An electron and a repulsive charge in a spherical cavity: Temple and Lehmann bounds

In effective atomic units, H = −½∇² + 1/r acts in the 3D continuum region r < 4, with ψ = 0 at r = 4. Enclose E, the lowest level with ℓ = 0. Levels are counted within that sector.

Bounds, including intermediate ones, are rounded outwards (lower ones down, upper ones up). Gaps and percentages come from the printed numbers.

If E < ρ ≤ E₂, the second level, then (H − E)(H − ρ) ≥ 0. That gives Temple's E ≥ ⟨H⟩ − variance/(ρ − ⟨H⟩) whenever ⟨H⟩ < ρ. Since 1/r ≥ 0.25, and the second level without it is at least 1.233, E₂ ≥ 1.483. Rounding down, take ρ = 1.4.

Put r = 4x and write the radial function as f(x). On 0 < x < 1,
  Hf = [−x f″ − 2f′ + 8f]/(32x).
The measure is x² dx, and f needs f(1) = 0. The first three basis functions are
  f₁ = 1 − x,  Hf₁ = (5/16)/x − 1/4
  f₂ = x − x²,  Hf₂ = −(1/16)/x + 7/16 − (1/4)x
  f₃ = x² − x³,  Hf₃ = −3/16 + (5/8)x − (1/4)x²
i, j | ⟨fᵢ, fⱼ⟩ | ⟨fᵢ, Hfⱼ⟩ | ⟨Hfᵢ, Hfⱼ⟩
1, 1 | 1/30 | 1/32 | 31/768
1, 2 | 1/60 | 13/960 | 5/512
2, 2 | 1/105 | 1/120 | 11/1280
1, 3 | 1/105 | 7/960 | 41/7680
2, 3 | 1/168 | 37/6720 | 13/1920
3, 3 | 1/252 | 1/240 | 23/3360

Alone, f₁ has ⟨H⟩ = 15/16 ≈ 0.9375 and variance 0.33203. Subtracting 0.33203/0.4625 ≈ 0.718 gives E ≥ 0.219.
The 2×2 secular equation 256ε² − 800ε + 497 = 0 has roots 0.85540 and 2.2697 (rounded up), so E ≤ 0.85540. Lehmann's vector, which maximizes the Temple bound, is near
  f = f₁ + 3f₂ = 1 + 2x − 3x²,
  Hf = (1/8)/x + 17/16 − (3/4)x,
with ⟨H⟩ = 315/368 ≈ 0.856 and variance 0.07216. Subtracting 0.07216/0.544 ≈ 0.133 gives E ≥ 0.723.
The 3×3 secular equation 256ε³ − 1904ε² + 3836ε − 2037 = 0 has roots 0.84554, 2.0907 and 4.5014 (rounded up), so E ≤ 0.84554. Lehmann's vector is near
  f = f₁ + 7f₂ − 5f₃ = 1 + 6x − 12x² + 5x³,
  Hf = −(1/8)/x + 15/4 − (39/8)x + (5/4)x²,
with ⟨H⟩ = 693/808 ≈ 0.85767 and variance 0.01904. Subtracting 0.01904/0.5423 ≈ 0.03511 gives E ≥ 0.8225.

More polynomials close the gap, which is given relative to Δ = E₂ − E ≈ 1.11:
functions | Ritz upper | Temple with Ritz's vector | Lehmann lower | gap/Δ | seconds
1 | 0.94 | 0.21 | 0.21 | 0.66 | 0.002
2 | 0.86 | 0.72 | 0.72 | 0.13 | 0.002
3 | 0.846 | 0.795 | 0.825 | 0.019 | 0.003
4 | 0.84323 | 0.84189 | 0.84261 | 5.6e-4 | 0.004
6 | 0.84319455 | 0.84319282 | 0.84319384 | 6.4e-7 | 0.007
8 | 0.84319452679 | 0.84319452601 | 0.84319452653 | 2.3e-10 | 0.008

The lower bound that each floor gives, with three functions (the last is min Hψ/ψ for a polynomial with one node):
floor | ρ | Lehmann
potential's minimum | 1.483 | 0.8289
local energy | 1.95 | 0.8402
At ρ = 1.4, raising the lower bound from 0.825 to 0.84319452653 closes 87% of the 3-function gap.

Local-energy bounds on the same level as the outer wall moves:
outer wall's r | lower | upper
2.8 | 1.4174 | 1.4175
3.6 | 0.9807 | 0.9808
4 | 0.8431 | 0.8432
5.2 | 0.5831 | 0.5832